Bosons with density-assisted hopping on the square–octagon lattice at filling 1/2

Each site of the infinite square–octagon lattice (the 4.8.8 tiling, whose squares are joined by link bonds) holds any number of bosons, n = b†b. A site has 2 square bonds and 1 link bond.
H = −Σ_square K_ij − ½ Σ_link K_ij + Σ u_i, with K_ij = b_i†b_j + (1/8)b_i†(n_i + n_j)b_j + h.c. and u = 2n(n − 1).
Bound e, the lowest energy per site at mean density ⟨n⟩ = 1/2.

Bounds and percentage ranges are rounded outwards (lower ends down, upper ends up). Gaps and other percentages come from the printed numbers.

Anderson's bound writes H as a sum of overlapping cluster Hamiltonians h, each at least its lowest level. A chemical potential handles the density: replacing u by v = u + 1.5n shifts e by 0.75. Each h conserves N = Σ n, so small N can be diagonalized (levels at or near the minimum are rounded down, to certified floors). For the tail of large N, h is bounded by a sum of one-site floors, since K_ij ≤ κ_i + κ_j with κ = (7/8)n + ¼n².
A square bond has h = −K₁₂ + 0.4(v₁ + v₂). On |1, 1⟩, |2, 0⟩ (symmetrized) it is [1.2, −9/4; −9/4, 2.8]. For N = 0…3 the lowest levels are 0, −0.4001, −0.388, 0.171. For whole n the floor is 0.55n² − 1.075n ≥ 0.6n − 1.15 on each end, so h ≥ 0.6N − 2.3, which is at least 0.1 from N = 4 on.
A link bond has 1/2 times the h of a square bond.
So e ≥ −0.75 − 0.4001 + 1/2 × (−0.2001) ≥ −1.251.

For the star of bonds around a site, let h be 0.55u + 0.96n at the centre, plus the mean of 0.37u + 0.82n − K over its 2 square neighbours, plus 0.08u + 0.22n − 0.25K for its link neighbour. For N = 0…6 the lowest levels are 0, −0.135, −0.1418, −0.047, 0.157, 0.48, 0.923. For whole n the floor is 0.7875n² − 1.23375n ≥ 0.3n − 0.74625 on the centre, 0.245n² − 0.3975n ≥ 0.3n − 0.4525 on each of 2 tips and 0.0975n² − 0.15875n ≥ 0.3n − 0.5275 on one tip, so h ≥ 0.3N − 2.17875, which is at least −0.0788 from N = 7 on. The stars add up to H with u replaced by u + 2n, so e ≥ −1 − 0.1418 ≥ −1.142.

Trial states bound e from above. The best Gutzwiller product of one-site states that was found has probabilities P(0), P(1), … ≈ 0.555, 0.393, 0.050, 0.002, <0.001, … with |⟨b⟩| = 0.68. From its unrounded amplitudes, on-site energy 0.23 and hopping −1.273 give e ≤ −1.043. Products of clusters of 2 sites, holding 1/2 of the square bonds, give −1.050. Those of 4 sites, holding all the square bonds, give −1.066.

In the table, a cluster's bonds first have equal weights within a class, each with its share of its ends. Then each u, n and bond gets its own weight. The chemical potential is optimized for every entry. Sectors up to the listed N (lower for a row's smaller clusters) are certified one by one, on symmetric states, which hold the lowest level by Perron–Frobenius. A double star is a bond and every bond that touches it. 'With all neighbours' adds every adjacent site, and all bonds among them. An asterisk means that the tail's floor is reached, so a higher N could do better. Gaps from the reweighted bounds to −1.066 are relative to T = 1.26, the size of the hopping energy in the cluster product.
clusters | sites | N ≤ | states in the largest sector | e ≥ (equal) | e ≥ (reweighted) | gap | seconds
bonds | 2, 2 | 24 | 13 | −1.251 | −1.251 | 15% | 0.1
stars | 4 | 8 | 95 | −1.143 | −1.142 | 6.0% | 0.1
4-rings + link bonds | 4, 2 | 17 | 165 | −1.166 | −1.151* | 6.7% | 0.4
double stars | 6, 6 | 12 | 3108 | −1.119 | −1.113 | 3.7% | 2
bonds with all neighbours | 6, 6 | 12 | 3108 | −1.116 | −1.112 | 3.7% | 2
4-rings with all neighbours | 8 | 19 | 85514 | −1.100 | −1.100 | 2.7% | 40

For the 4-rings with all neighbours, leaving the weights of n or of u unoptimized gives −1.100 or −1.100. With all weights free, also making equivalent sites agree on every P(n) up to n = 4 adds nothing visible. At the reweighted optimum (−1.100) the 8-site cluster has N = 4, and P(n) ≈ 0.540, 0.420, 0.039, 0.001, <0.001, … on a site of degree 3, against 0.546, 0.410, 0.043, 0.001, <0.001, … in the cluster product. Thus −1.100 ≤ e ≤ −1.066, and the Gutzwiller bound is too high by 1.8% to 4.6% of T.

With the hopping scaled by s, using reweighted bonds with all neighbours:
s | e ≥ | Gutzwiller e ≤ | its largest |⟨b⟩|
1/4 | −0.229 | −0.189 | 0.59
1/2 | −0.502 | −0.441 | 0.64
3/4 | −0.800 | −0.732 | 0.67
5/4 | −1.431 | −1.366 | 0.69
As e is concave in s, the true hopping energy at s = 1 is at least (−1.431 + 1.066)/0.25 = −1.46 and at most (−1.066 + 0.502)/0.5 = −1.128.